# Finding the square that refutes an approximate density matrix: two C–H σ bonds and one C–S σ bond of methanesulfenic acid with its C–H6 bond stretched to 2.45 Å

Methanesulfenic acid (CH₄OS, SMILES CSO), with its C–H6 bond stretched from 1.09 to 2.45 Å. Bond lengths in Å: C–S 1.82; C–H5 1.08. We keep 6 electrons in 6 delocalized RHF/6-31G orbitals, named by their main parts, and freeze the other 28. Filled in the mean field: 1 = σ(C–S) + σ(C–H5), 2 = σ(C–S) − σ(C–H5), 3 = σ(C–H6). Empty: 4 = σ*(C–H6), 5 = σ*(C–S), 6 = σ*(C–H5). Only the repulsion integrals that round to at least 30 millihartree in size are kept, and the mean field of the others is included in h.

H = Σ h_pq E_pq + ½ Σ (pq|rs) (E_pq E_rs − δ_qr E_ps), where E_pq = a†_p↑ a_q↑ + a†_p↓ a_q↓. It is defined by these rounded integrals, in millihartree, with h_pq = h_qp and (pq|rs) = (qp|rs) = (rs|pq). Any others are zero.
h11 = −2930, h22 = −2583, h33 = −1947, h44 = −1985, h55 = −1941, h66 = −1883, h15 = −277, h16 = −151, h25 = −200, h26 = 81, h34 = −495, h56 = 30
(11|11) = 573, (11|22) = 499, (11|33) = 305, (11|44) = 362, (11|55) = 470, (11|66) = 518, (22|22) = 492, (22|33) = 292, (22|44) = 341, (22|55) = 439, (22|66) = 499, (33|33) = 407, (33|44) = 409, (33|55) = 281, (33|66) = 297, (44|44) = 444, (44|55) = 337, (44|66) = 348, (55|55) = 492, (55|66) = 389, (66|66) = 635
(12|12) = 128, (14|14) = 34, (15|15) = 74, (16|16) = 75, (25|25) = 74, (26|26) = 97, (34|34) = 162
(11|15) = 84, (11|16) = 56, (11|25) = 37, (11|34) = 130, (22|15) = 43, (22|25) = 42, (22|34) = 117, (33|15) = 36, (33|16) = 30, (33|25) = 42, (33|26) = −40, (44|14) = 39, (44|15) = 51, (44|16) = 46, (44|25) = 52, (44|26) = −57, (55|12) = 58, (55|15) = 48, (55|16) = 60, (55|26) = −62, (55|34) = 115, (66|12) = −125, (66|15) = 73, (66|25) = 78, (66|34) = 126, (66|35) = −30
(12|25) = −36, (12|26) = −35, (15|16) = 30, (15|25) = 50, (15|34) = 31, (16|26) = −68, (26|34) = −30

Proved bounds are rounded outwards. Means, estimates and other approximate numbers below are rounded one at a time, so a list of them can miss its exact total in the last digit, and one that shows as zero may just be small.

Several common approximations to the lowest energy E of 6 electrons aren't the energy of any state, so they can fall below E. When one does, its one- and two-electron density matrices must give a negative mean to some operator that is really nonnegative. The aim is to find a simple one, a square |A|² = A†A, since the same squares are what a rigorous lower bound would need.

## A trial state

H is small enough to diagonalize numerically, so we use the ground state and its energy to choose a short trial state, allowing up to six configurations and 20 determinants in all. For an upper bound, mix these configurations, where |↑↓2002⟩ means a†_1↑ a†_2↓ a†_3↑ a†_3↓ a†_6↑ a†_6↓ acting on the vacuum, and so on:
φ1 = |222000⟩
φ2 = |220200⟩
φ3 = |202002⟩
φ4 = |↑↓2002⟩ − |↓↑2002⟩
φ5 = |202020⟩
φ6 = |↑↓2020⟩ − |↓↑2020⟩
The determinant |222000⟩ has the energy −2·2930 − 2·2583 − 2·1947 + 573 + 492 + 407 + 4·499 + 4·305 + 4·292 − 2·128 = −9320. By the Slater–Condon rules, the lower triangle of ⟨φi|H + 9320|φj⟩ is
φ1: 0
φ2: 162, 317
φ3: 97, 0, 1745
φ4: 136, 0, −364, 4120
φ5: 74, 0, 0, 0, 1232
φ6: −100, 0, 0, 0, 132, 3090
Take ψ = 100 φ1 − 40 φ2 − 6 φ3 − 4 φ4 − 6 φ5 + 3 φ6. Then ⟨ψ|H + 9320|ψ⟩ = −984122 and ⟨ψ|ψ⟩ = 11722, so E ≤ −9320 − 984122/11722 ≤ −9403.9.

## Three approximations

For each excited configuration φk, let v be its matrix element with φ1, d its diagonal element in the matrix above, and s = ⟨φk|φk⟩. Second-order (Epstein–Nesbet) perturbation theory gives it the amplitude −v/d and lowers the energy by v²/d. Treating the excitations as independent solves each 2 × 2 problem with φ1 exactly, which lowers the energy by √((d/2s)² + v²/s) − d/2s. The coupled electron pair approximation CEPA(0) keeps the couplings between the excitations, and solves Σ_l K_kl t_l = −v_k, with K the excited configurations' block of the matrix above. Each excitation then lowers the energy by −v t. We confine all three methods to these configurations, which we picked from the single and double excitations of φ1 in the ground state.

| configuration | v | d | s | second order | independent | CEPA(0) t | −v t |
| --- | --- | --- | --- | --- | --- | --- | --- |
| φ2 | 162 | 317 | 1 | 82.79 | 68.14 | −0.51104 | 82.79 |
| φ3 | 97 | 1745 | 1 | 5.39 | 5.38 | −0.0636 | 6.17 |
| φ4 | 136 | 4120 | 2 | 4.49 | 4.48 | −0.0386 | 5.25 |
| φ5 | 74 | 1232 | 1 | 4.44 | 4.43 | −0.0638 | 4.72 |
| φ6 | −100 | 3090 | 2 | 3.24 | 3.23 | 0.0351 | 3.51 |

The energies are about −9420.4 from second-order perturbation theory, −9405.7 from independent excitations and −9422.4 from CEPA(0). Diagonalizing gives E ≈ −9417.4 (computed, not proved), so two of them are too low. Consider CEPA(0).

## Its density matrices

The linear equations make ⟨u|H − E₁|u⟩ stationary, for u = φ1 + Σ t φ and E₁ the energy of φ1, and its value is then Σ v t. So the method's energy is Σ w ⟨u|H|u⟩ for these unnormalized vectors u and weights w, with the amplitudes rounded:
u1 = φ1 − 0.511 φ2 − 0.064 φ3 − 0.039 φ4 − 0.064 φ5 + 0.035 φ6, with w = 1
u2 = φ1, with w = −0.274805
The last weight makes Σ w ⟨u|u⟩ = 1. With these rounded amplitudes, taking the means of all one- and two-electron operators by the same rule gives the energy −9422.4 and the occupations (1.995, 1.978, 1.478, 0.522, 0.013, 0.014), after rounding. Only φ1 has a negative weight. So a square can be negative only if it is smaller on u1 than on φ1, for their lengths.

## The search

Let P_pp = a_p↓ a_p↑ and P_pq = a_q↓ a_p↑ + a_p↓ a_q↑ remove singlet pairs, let R_pq = (√2 a_q↑ a_p↑, a_q↓ a_p↑ + a_q↑ a_p↓, √2 a_q↓ a_p↓) remove a triplet pair, and let S_pq = ½ a_p† σ a_q, with σ the Pauli matrices. Write P12 for P_pq with p = 1 and q = 2, and so on, and sum a vector's square over its components. Squares of the P and R make up the D condition, those of their adjoints the Q condition, and those of the E and S the G condition. In each of the six types P, R, P†, R†, E and S, start from an operator A that annihilates φ1, and an operator B that takes φ1, or another configuration, to the same place as A takes an excited configuration. The mean of |A + cB|² is least at c = −⟨A†B⟩/⟨B†B⟩, where it is ⟨A†A⟩ − ⟨A†B⟩²/⟨B†B⟩. To find such pairs, compute these means for every A that annihilates φ1 and every B of its type that doesn't, apart from the E_pp and S_pp.

Of the 24 pairs with |⟨A†B⟩| > 0.02 and ⟨B†B⟩ > 0.1, the table has the eight with the largest ⟨A†B⟩²/⟨B†B⟩, taking at most two of each type.

| A | B | ⟨A†A⟩ | ⟨A†B⟩ | ⟨B†B⟩ | least mean |
| --- | --- | --- | --- | --- | --- |
| P44 | P33 | 0.2611 | −0.5110 | 0.7389 | −0.0923 |
| P55 | P22 | 0.00655 | −0.06400 | 0.98632 | 0.0024 |
| P12† | P66† | 0.0110 | 0.0780 | 0.9929 | 0.0049 |
| P33† | P44† | 0.2611 | −0.5110 | 0.7389 | −0.0923 |
| E26 | E62 | 0.0112 | −0.1280 | 1.9751 | 0.0029 |
| E34 | E43 | 0.5222 | −1.0220 | 1.4778 | −0.1846 |
| S26 | S62 | 0.0084 | 0.0960 | 1.4813 | 0.0022 |
| S34 | S43 | 0.3917 | 0.7665 | 1.1083 | −0.1384 |

An operator can take part in several excitations, and then it needs a partner for each. So in each type, take up to ten operators from the leading pairs, and try every set of two to four of them that has an A and a B and is connected by means above 0.02 in size. The best set is the one whose matrix of means ⟨X†Y⟩ has the lowest eigenvalue, after a penalty for each extra operator. Of the 46 sets tried, the best in each type has only two operators.

## A negative square

Among the best sets of each type, the most negative eigenvalue is about −0.1282, and comes from moving an electron. Rounding its eigenvector gives the square
|E34 + 0.64 E43|²
Its matrix elements ⟨u|·|u⟩ in u1 and u2 are about 0.04449 and 0.81920. With their weights these add up to about −0.18063, and exact arithmetic confirms that the sum is negative. In ψ, which is a real state, the same square has the mean 0.10680.

## Result

So it is proved that no state, pure or mixed, has these density matrices: they break the G condition. The lowest eigenvalues of the whole D, Q and G matrices, in these operators, are about −0.0641, −0.0641 and −0.1282. Imposing all three conditions and minimizing gives a lower bound of about −9424.4 (computed, not proved), which is 2.0 below the approximate energy. So these squares rule out the method's density matrices, but this bound doesn't rule out its energy.

# The same method for 6 electrons in 5 orbitals of the cyanomethyl anion

The cyanomethyl anion (C₂H₂N⁻, SMILES N#C[CH2-], with its heavy atoms numbered from the left). Its heavy atoms lie in the xy plane. Bond lengths in Å: N–C2 1.18; C2–C3 1.35. We keep 6 electrons in 5 localized RHF/cc-pVDZ orbitals, and freeze the other 16. Filled in the mean field: 1 = σ(C2–C3), 2 = πz(N–C2), 3 = π(N–C2). Empty: 4 = πz*(N–C2), 5 = π*(N–C2–C3).

H = Σ h_pq E_pq + ½ Σ (pq|rs) (E_pq E_rs − δ_qr E_ps), where E_pq = a†_p↑ a_q↑ + a†_p↓ a_q↓. It is defined by these rounded integrals, in units of 10 millihartree, with h_pq = h_qp and (pq|rs) = (qp|rs) = (rs|pq). Any others are zero.
h11 = −280, h22 = −240, h33 = −237, h44 = −210, h55 = −199, h13 = −2, h15 = 4, h24 = 6, h35 = 6
(11|11) = 75, (11|22) = 38, (11|33) = 34, (11|44) = 44, (11|55) = 47, (22|22) = 51, (22|33) = 48, (22|44) = 52, (22|55) = 44, (33|33) = 55, (33|44) = 49, (33|55) = 47, (44|44) = 56, (44|55) = 48, (55|55) = 51
(12|12) = 2, (13|13) = 1, (14|14) = 3, (15|15) = 3, (23|23) = 2, (24|24) = 15, (25|25) = 1, (34|34) = 1, (35|35) = 12, (45|45) = 2
(11|13) = 1, (11|15) = −1, (11|24) = −12, (11|35) = −10, (22|15) = −1, (22|24) = 3, (22|35) = 3, (33|15) = −1, (33|24) = 6, (33|35) = 7, (44|15) = −1, (44|24) = 2, (44|35) = 2, (55|15) = −1, (55|24) = −2, (55|35) = −2
(12|14) = −2, (13|15) = −1, (23|34) = 1, (23|45) = 2, (24|35) = 11, (25|34) = 1

Several common approximations to the lowest energy E of 6 electrons aren't the energy of any state, so they can fall below E.

## A trial state

H is small enough to diagonalize numerically, so we use the ground state and its energy to choose a short trial state, allowing up to six configurations and 20 determinants in all. For an upper bound, mix these configurations, where |22↑0↓⟩ means a†_1↑ a†_1↓ a†_2↑ a†_2↓ a†_3↑ a†_5↓ acting on the vacuum, and so on:
φ1 = |22200⟩
φ2 = |2↑↑↓↓⟩ − |2↑↓↓↑⟩ − |2↓↑↑↓⟩ + |2↓↓↑↑⟩
φ3 = |20220⟩
φ4 = |22002⟩
φ5 = |22↑0↓⟩ − |22↓0↑⟩
φ6 = |2↑2↓0⟩ − |2↓2↑0⟩
The determinant |22200⟩ has the energy −2·280 − 2·240 − 2·237 + 75 + 51 + 55 + 4·38 + 4·34 + 4·48 − 2·2 − 2·1 − 2·2 = −863. By the Slater–Condon rules, the lower triangle of ⟨φi|H + 863|φj⟩ is
φ1: 0
φ2: −42, 484
φ3: 15, −40, 93
φ4: 12, −40, 0, 106
φ5: 0, 38, 0, −18, 118
φ6: −4, 4, −6, 0, 40, 120
Take ψ = 100 φ1 + 7 φ2 − 12 φ3 − 9 φ4 − 4 φ5 + 4 φ6. Then ⟨ψ|H + 863|ψ⟩ = −62242 and ⟨ψ|ψ⟩ = 10485, so E ≤ −863 − 62242/10485 ≤ −868.93.

## Three approximations

| configuration | v | d | s | second order | independent | CEPA(0) t | −v t |
| --- | --- | --- | --- | --- | --- | --- | --- |
| φ2 | −42 | 484 | 4 | 3.645 | 3.541 | 0.07213 | 3.029 |
| φ3 | 15 | 93 | 1 | 2.419 | 2.359 | −0.1276 | 1.914 |
| φ4 | 12 | 106 | 1 | 1.358 | 1.342 | −0.0948 | 1.138 |
| φ5 | 0 | 118 | 2 | 0.000 | 0.000 | −0.052 | 0.000 |
| φ6 | −4 | 120 | 2 | 0.133 | 0.133 | 0.0418 | 0.167 |

The energies are about −870.56 from second-order perturbation theory, −870.38 from independent excitations and −869.25 from CEPA(0). Diagonalizing gives E ≈ −869.35 (computed, not proved), so two of them are too low. Consider independent excitations.

## Its density matrices

For u = φ1 + t φk, and E₁ the energy of φ1, ⟨u|H − E₁|u⟩ is 2tv + t²d. Dividing by ⟨u|u⟩ and minimizing solves the 2 × 2 problem. So the method's energy is Σ w ⟨u|H|u⟩ for these unnormalized vectors u and weights w, with the amplitudes rounded:
u1 = φ1 + 0.084 φ2, with w = 1/1.028224
u2 = φ1 − 0.157 φ3, with w = 1/1.024649
u3 = φ1 − 0.112 φ4, with w = 1/1.012544
u4 = φ1 + 0.033 φ6, with w = 1/1.002178
u5 = φ1, with w = −3
With these rounded amplitudes, taking the means of all one- and two-electron operators by the same rule gives the energy −870.37 and the occupations (2.000, 1.922, 1.948, 0.078, 0.052), after rounding. Only φ1 has a negative weight. So a square can be negative only if it is smaller on the other vectors, taken together, than on φ1, for their lengths.

## The search

Of the 32 pairs with |⟨A†B⟩| > 0.02 and ⟨B†B⟩ > 0.1, the table has the eight with the largest ⟨A†B⟩²/⟨B†B⟩, taking at most two of each type.

| A | B | ⟨A†A⟩ | ⟨A†B⟩ | ⟨B†B⟩ | least mean |
| --- | --- | --- | --- | --- | --- |
| P44 | P22 | 0.024056 | −0.153223 | 0.946321 | −0.0008 |
| R45 | R23 | 0.0412 | −0.4902 | 5.6513 | −0.0013 |
| P22† | P44† | 0.024056 | −0.153223 | 0.946321 | −0.0008 |
| R23† | R45† | 0.0412 | −0.4902 | 5.6513 | −0.0013 |
| E24 | E53 | 0.1074 | −0.3268 | 1.9752 | 0.0533 |
| E35 | E42 | 0.0797 | −0.3268 | 1.9519 | 0.0250 |
| S24 | S42 | 0.0361 | 0.2298 | 1.4195 | −0.0011 |
| S35 | S53 | 0.0186 | 0.1659 | 1.4402 | −0.0005 |

Of the 45 sets tried, here is the best in each type, unless it has only two operators, with the lower triangle of its matrix of means.

For removing a singlet pair:
P44: 0.0241
P24: 0.0000, 0.0592
P22: −0.1532, 0.0659, 0.9463
Before rounding, its lowest eigenvalue is about −0.0027.

For removing a triplet pair:
R34: 0.1920
R45: 0.0000, 0.0412
R23: −0.1976, −0.4902, 5.6513
Before rounding, its lowest eigenvalue is about −0.0029.

For adding a singlet pair:
P22†: 0.0241
P24†: 0.0000, 0.0592
P44†: −0.1532, −0.0659, 0.9463
Before rounding, its lowest eigenvalue is about −0.0027.

For adding a triplet pair:
R23†: 0.0412
R25†: 0.0000, 0.1920
R45†: −0.4902, −0.1976, 5.6513
Before rounding, its lowest eigenvalue is about −0.0029.

For moving an electron:
E24: 0.1074
E35: 0.0000, 0.0797
E42: −0.3064, −0.3268, 1.9519
E53: −0.3268, −0.2212, 0.0000, 1.9752
Before rounding, its lowest eigenvalue is about −0.0784.

## A negative square

Among the best sets of each type, the most negative eigenvalue is about −0.0784, and comes from moving an electron. Rounding its eigenvector gives the square
|0.97 E24 + E35 + 0.31 E42 + 0.26 E53|²
Its matrix elements ⟨u|·|u⟩ in u1, u2, u3, u4 and u5 are about 0.06840, 0.18828, 0.23842, 0.33221 and 0.32740. With their weights these add up to about −0.16497, and exact arithmetic confirms that the sum is negative. In ψ, which is a real state, the same square has the mean 0.02723.

## Result

So it is proved that no state, pure or mixed, has these density matrices: they break the G condition. The lowest eigenvalues of the whole D, Q and G matrices, in these operators, are about −0.0029, −0.0029 and −0.0825. Imposing all three conditions and minimizing gives a lower bound of about −869.54 (computed, not proved), which rules out the approximate energy too, by 0.84.

# The same method for 6 electrons in 5 orbitals of the cyanomethyl anion with its C2–C3 bond stretched to 2.10 Å

The cyanomethyl anion (C₂H₂N⁻, SMILES N#C[CH2-], with its heavy atoms numbered from the left), with its C2–C3 bond stretched from 1.35 to 2.10 Å. Its heavy atoms lie in the xy plane. Bond lengths in Å: N–C2 1.18. We keep 6 electrons in 5 localized RHF/cc-pVDZ orbitals, and freeze the other 16. Filled in the mean field: 1 = σ(C2–C3), 2 = πz(N–C2), 3 = π(N–C2). Empty: 4 = πz*(N–C2), 5 = π*(N–C2).

H = Σ h_pq E_pq + ½ Σ (pq|rs) (E_pq E_rs − δ_qr E_ps), where E_pq = a†_p↑ a_q↑ + a†_p↓ a_q↓. It is defined by these rounded integrals, in units of 10 millihartree, with h_pq = h_qp and (pq|rs) = (qp|rs) = (rs|pq). Any others are zero.
h11 = −227, h22 = −238, h33 = −238, h44 = −209, h55 = −207, h24 = 5, h35 = 5
(11|11) = 57, (11|22) = 35, (11|33) = 35, (11|44) = 42, (11|55) = 42, (22|22) = 52, (22|33) = 48, (22|44) = 52, (22|55) = 47, (33|33) = 53, (33|44) = 48, (33|55) = 51, (44|44) = 55, (44|55) = 50, (55|55) = 54
(12|12) = 2, (13|13) = 2, (14|14) = 5, (15|15) = 5, (23|23) = 2, (24|24) = 15, (25|25) = 1, (34|34) = 1, (35|35) = 14, (45|45) = 2
(11|24) = −11, (11|35) = −10, (22|24) = 5, (22|35) = 4, (33|24) = 5, (33|35) = 5, (44|24) = 1, (44|35) = 1
(12|14) = −3, (13|15) = −3, (23|45) = 2, (24|35) = 12, (25|34) = 1

Several common approximations to the lowest energy E of 6 electrons aren't the energy of any state, so they can fall below E.

## A trial state

H is small enough to diagonalize numerically, so we use the ground state and its energy to choose a short trial state, allowing up to six configurations and 20 determinants in all. For an upper bound, mix these configurations, where |2↑↑↓↓⟩ means a†_1↑ a†_1↓ a†_2↑ a†_3↑ a†_4↓ a†_5↓ acting on the vacuum, and so on:
φ1 = |22200⟩
φ2 = |2↑↑↓↓⟩ − |2↑↓↓↑⟩ − |2↓↑↑↓⟩ + |2↓↓↑↑⟩
φ3 = |20220⟩
φ4 = |22002⟩
φ5 = |02202⟩
φ6 = |02220⟩
The determinant |22200⟩ has the energy −2·227 − 2·238 − 2·238 + 57 + 52 + 53 + 4·35 + 4·35 + 4·48 − 2·2 − 2·2 − 2·2 = −784. By the Slater–Condon rules, the lower triangle of ⟨φi|H + 784|φj⟩ is
φ1: 0
φ2: −46, 444
φ3: 15, −44, 85
φ4: 14, −44, 0, 83
φ5: 5, 0, 0, 2, 127
φ6: 5, 0, 2, 0, 2, 130
Take ψ = 200 φ1 + 15 φ2 − 25 φ3 − 24 φ4 − 7 φ5 − 7 φ6. Then ⟨ψ|H + 784|ψ⟩ = −308726 and ⟨ψ|ψ⟩ = 42199, so E ≤ −784 − 308726/42199 ≤ −791.31.

## Three approximations

| configuration | v | d | s | second order | independent | CEPA(0) t | −v t |
| --- | --- | --- | --- | --- | --- | --- | --- |
| φ2 | −46 | 444 | 4 | 4.766 | 4.577 | 0.07763 | 3.571 |
| φ3 | 15 | 85 | 1 | 2.647 | 2.569 | −0.13544 | 2.032 |
| φ4 | 14 | 83 | 1 | 2.361 | 2.298 | −0.12663 | 1.773 |
| φ5 | 5 | 127 | 1 | 0.197 | 0.197 | −0.0368 | 0.184 |
| φ6 | 5 | 130 | 1 | 0.192 | 0.192 | −0.0358 | 0.179 |

The energies are about −794.16 from second-order perturbation theory, −793.83 from independent excitations and −791.74 from CEPA(0). Diagonalizing gives E ≈ −791.89 (computed, not proved), so two of them are too low. Consider independent excitations.

## Its density matrices

For u = φ1 + t φk, and E₁ the energy of φ1, ⟨u|H − E₁|u⟩ is 2tv + t²d. Dividing by ⟨u|u⟩ and minimizing solves the 2 × 2 problem. So the method's energy is Σ w ⟨u|H|u⟩ for these unnormalized vectors u and weights w, with the amplitudes rounded:
u1 = φ1 + 0.1 φ2, with w = 1/1.04
u2 = φ1 − 0.171 φ3, with w = 1/1.029241
u3 = φ1 − 0.164 φ4, with w = 1/1.026896
u4 = φ1 − 0.039 φ5, with w = 1/1.001521
u5 = φ1 − 0.038 φ6, with w = 1/1.001444
u6 = φ1, with w = −4
With these rounded amplitudes, taking the means of all one- and two-electron operators by the same rule gives the energy −793.83 and the occupations (1.994, 1.905, 1.909, 0.098, 0.094), after rounding. Only φ1 has a negative weight. So a square can be negative only if it is smaller on the other vectors, taken together, than on φ1, for their lengths.

## The search

Of the 26 pairs with |⟨A†B⟩| > 0.02 and ⟨B†B⟩ > 0.1, the table has the eight with the largest ⟨A†B⟩²/⟨B†B⟩, taking at most two of each type.

| A | B | ⟨A†A⟩ | ⟨A†B⟩ | ⟨B†B⟩ | least mean |
| --- | --- | --- | --- | --- | --- |
| P44 | P22 | 0.0299 | −0.1661 | 0.9331 | 0.0003 |
| R45 | R23 | 0.0577 | −0.5769 | 5.4993 | −0.0028 |
| P22† | P44† | 0.0284 | −0.1661 | 0.9317 | −0.0012 |
| R23† | R45† | 0.0577 | −0.5769 | 5.4815 | −0.0030 |
| E24 | E53 | 0.13374 | −0.38462 | 1.94458 | 0.0577 |
| E35 | E42 | 0.1293 | −0.3846 | 1.9403 | 0.0531 |
| S24 | S42 | 0.0426 | 0.2492 | 1.3975 | −0.0018 |
| S35 | S53 | 0.0393 | 0.2396 | 1.4007 | −0.0017 |

Of the 39 sets tried, here is the best in each type, unless it has only two operators, with the lower triangle of its matrix of means.

For adding a singlet pair:
P11†: 0.0030
P22†: 0.0000, 0.0284
P44†: −0.0379, −0.1661, 0.9317
Before rounding, its lowest eigenvalue is about −0.0066.

For moving an electron:
E24: 0.1337
E35: 0.0000, 0.1293
E42: −0.3323, −0.3846, 1.9403
E53: −0.3846, −0.3194, 0.0000, 1.9446
Before rounding, its lowest eigenvalue is about −0.1140.

## A negative square

Among the best sets of each type, the most negative eigenvalue is about −0.1140, and comes from moving an electron. Rounding its eigenvector gives the square
|E24 + E35 + 0.35 E42 + 0.34 E53|²
Its matrix elements ⟨u|·|u⟩ in u1, u2, u3, u4, u5 and u6 are about 0.103248, 0.302043, 0.313542, 0.476573, 0.476534 and 0.476200. With their weights these add up to about −0.25504, and exact arithmetic confirms that the sum is negative. In ψ, which is a real state, the same square has the mean 0.05401.

## Result

So it is proved that no state, pure or mixed, has these density matrices: they break the G condition. The lowest eigenvalues of the whole D, Q and G matrices, in these operators, are about −0.0028, −0.0099 and −0.1140. Imposing all three conditions and minimizing gives a lower bound of about −792.20 (computed, not proved), which rules out the approximate energy too, by 1.63.

# The same method for two C–N π bonds of the molecule N#CC1=NO1 with its N1–C2–C3 angle at 155°

The molecule C₂N₂O (SMILES N#CC1=NO1, with its heavy atoms numbered from the left), with its N1–C2–C3 angle set to 155°. It lies in the xy plane. Bond lengths in Å: N1–C2 1.14. We keep 4 electrons in 5 localized RHF/6-31G orbitals, and freeze the other 30. Filled in the mean field: 1 = πz(N1–C2), 2 = π(N1–C2). Empty: 3 = π*(N1–C2), 4 = πz*(N1–C2), 5 = outer π(N1–C2). Outer orbitals lie beyond the valence shells.

H = Σ h_pq E_pq + ½ Σ (pq|rs) (E_pq E_rs − δ_qr E_ps), where E_pq = a†_p↑ a_q↑ + a†_p↓ a_q↓. It is defined by these rounded integrals, in units of 5 millihartree, with h_pq = h_qp and (pq|rs) = (qp|rs) = (rs|pq). Any others are zero.
h11 = −403, h22 = −404, h33 = −329, h44 = −328, h55 = −162, h14 = −12, h23 = −12, h25 = 51, h35 = 4
(11|11) = 102, (11|22) = 95, (11|33) = 98, (11|44) = 105, (11|55) = 81, (22|22) = 104, (22|33) = 107, (22|44) = 98, (22|55) = 88, (33|33) = 114, (33|44) = 104, (33|55) = 91, (44|44) = 113, (44|55) = 85, (55|55) = 84
(12|12) = 4, (13|13) = 3, (14|14) = 32, (15|15) = 2, (23|23) = 33, (24|24) = 3, (25|25) = 13, (34|34) = 5, (35|35) = 15, (45|45) = 2
(11|14) = 4, (11|23) = 4, (11|25) = −17, (11|35) = −5, (22|14) = 4, (22|23) = 4, (22|25) = −18, (22|35) = −6, (33|14) = 5, (33|23) = 6, (33|25) = −23, (33|35) = −7, (44|14) = 6, (44|23) = 6, (44|25) = −20, (44|35) = −7, (55|14) = 10, (55|23) = 11, (55|25) = −12, (55|35) = −8
(12|34) = 4, (13|24) = 3, (13|45) = −1, (14|23) = 26, (14|25) = −2, (14|35) = −15, (15|34) = −1, (23|25) = −3, (23|35) = −18, (24|45) = −2, (25|35) = 5

Several common approximations to the lowest energy E of 4 electrons aren't the energy of any state, so they can fall below E.

## A trial state

H is small enough to diagonalize numerically, so we use the ground state and its energy to choose a short trial state, allowing up to six configurations and 20 determinants in all. For an upper bound, mix these configurations, where |2↑00↓⟩ means a†_1↑ a†_1↓ a†_2↑ a†_5↓ acting on the vacuum, and so on:
φ1 = |22000⟩
φ2 = |↑↑↓↓0⟩ − 2|↑↓↑↓0⟩ + |↑↓↓↑0⟩ + |↓↑↑↓0⟩ − 2|↓↑↓↑0⟩ + |↓↓↑↑0⟩
φ3 = |20200⟩
φ4 = |02020⟩
φ5 = |20002⟩
φ6 = |2↑00↓⟩ − |2↓00↑⟩
The determinant |22000⟩ has the energy −2·403 − 2·404 + 102 + 104 + 4·95 − 2·4 = −1036. By the Slater–Condon rules, the lower triangle of ⟨φi|H + 1036|φj⟩ is
φ1: 0
φ2: 156, 2520
φ3: 33, 132, 174
φ4: 32, 132, 0, 175
φ5: 13, 0, 15, 0, 412
φ6: −2, −90, −36, 0, 10, 426
Take ψ = 200 φ1 − 9 φ2 − 29 φ3 − 27 φ4 − 5 φ5 − 3 φ6. Then ⟨ψ|H + 1036|ψ⟩ = −694855 and ⟨ψ|ψ⟩ = 42585, so E ≤ −1036 − 694855/42585 ≤ −1052.31.

## Three approximations

| configuration | v | d | s | second order | independent | CEPA(0) t | −v t |
| --- | --- | --- | --- | --- | --- | --- | --- |
| φ2 | 156 | 2520 | 12 | 9.66 | 9.25 | −0.04664 | 7.28 |
| φ3 | 33 | 174 | 1 | 6.26 | 6.05 | −0.1557 | 5.14 |
| φ4 | 32 | 175 | 1 | 5.85 | 5.67 | −0.1477 | 4.73 |
| φ5 | 13 | 412 | 1 | 0.41 | 0.41 | −0.025 | 0.33 |
| φ6 | −2 | 426 | 2 | 0.01 | 0.01 | −0.018 | −0.04 |

The energies are about −1058.19 from second-order perturbation theory, −1057.39 from independent excitations and −1053.44 from CEPA(0). Diagonalizing gives E ≈ −1053.36 (computed, not proved), so all three are too low. Consider independent excitations.

## Its density matrices

For u = φ1 + t φk, and E₁ the energy of φ1, ⟨u|H − E₁|u⟩ is 2tv + t²d. Dividing by ⟨u|u⟩ and minimizing solves the 2 × 2 problem. So the method's energy is Σ w ⟨u|H|u⟩ for these unnormalized vectors u and weights w, with the amplitudes rounded:
u1 = φ1 − 0.059 φ2, with w = 1/1.041772
u2 = φ1 − 0.183 φ3, with w = 1/1.033489
u3 = φ1 − 0.177 φ4, with w = 1/1.031329
u4 = φ1 − 0.032 φ5, with w = 1/1.001024
u5 = φ1 + 0.005 φ6, with w = 1/1.00005
u6 = φ1, with w = −4
With these rounded amplitudes, taking the means of all one- and two-electron operators by the same rule gives the energy −1057.38 and the occupations (1.899, 1.893, 0.105, 0.101, 0.002), after rounding. Only φ1 has a negative weight. So a square can be negative only if it is smaller on the other vectors, taken together, than on φ1, for their lengths.

## The search

Of the 25 pairs with |⟨A†B⟩| > 0.02 and ⟨B†B⟩ > 0.1, the table has the eight with the largest ⟨A†B⟩²/⟨B†B⟩, taking at most two of each type.

| A | B | ⟨A†A⟩ | ⟨A†B⟩ | ⟨B†B⟩ | least mean |
| --- | --- | --- | --- | --- | --- |
| P33 | P22 | 0.03240 | −0.17707 | 0.92643 | −0.0014 |
| P34 | P12 | 0.0601 | −0.3398 | 1.8523 | −0.0022 |
| P12† | P34† | 0.06015 | −0.33981 | 1.85439 | −0.0021 |
| P22† | P33† | 0.0334 | −0.1771 | 0.9275 | −0.0004 |
| E14 | E41 | 0.1209 | −0.3432 | 1.9192 | 0.0595 |
| E23 | E32 | 0.12495 | −0.35414 | 1.91305 | 0.0594 |
| S14 | S41 | 0.05058 | 0.25743 | 1.39930 | 0.0032 |
| S23 | S32 | 0.0536 | 0.2656 | 1.3947 | 0.0030 |

Of the 38 sets tried, here is the best in each type, unless it has only two operators, with the lower triangle of its matrix of means.

For removing a singlet pair:
P33: 0.0324
P55: 0.0000, 0.0010
P22: −0.1771, −0.0320, 0.9264
Before rounding, its lowest eigenvalue is about −0.0067.

For removing a triplet pair:
R15: 0.0063
R34: 0.0000, 0.0200
R12: 0.0300, 0.3398, 5.3965
Before rounding, its lowest eigenvalue is about −0.0018.

For moving an electron:
E14: 0.1209
E23: 0.0000, 0.1250
E32: −0.3398, −0.3541, 1.9130
E41: −0.3432, −0.3398, 0.0000, 1.9192
Before rounding, its lowest eigenvalue is about −0.1109.

For moving an electron with a spin matrix:
S14: 0.0506
S23: 0.0000, 0.0536
S32: 0.0850, 0.2656, 1.3947
S41: 0.2574, 0.0850, 0.0000, 1.3993
Before rounding, its lowest eigenvalue is about −0.0319.

## A negative square

Among the best sets of each type, the most negative eigenvalue is about −0.1109, and comes from moving an electron. Rounding its eigenvector gives the square
|E14 + E23 + 0.34 E32 + 0.34 E41|²
Its matrix elements ⟨u|·|u⟩ in u1, u2, u3, u4, u5 and u6 are about 0.12076, 0.28824, 0.29158, 0.46264, 0.46242 and 0.46240. With their weights these add up to about −0.24750, and exact arithmetic confirms that the sum is negative. In ψ, which is a real state, the same square has the mean 0.04911.

## Result

So it is proved that no state, pure or mixed, has these density matrices: they break the G condition. The lowest eigenvalues of the whole D, Q and G matrices, in these operators, are about −0.0071, −0.0021 and −0.1110. Imposing all three conditions and minimizing gives a lower bound of about −1053.93 (computed, not proved), which rules out the approximate energy too, by 3.46.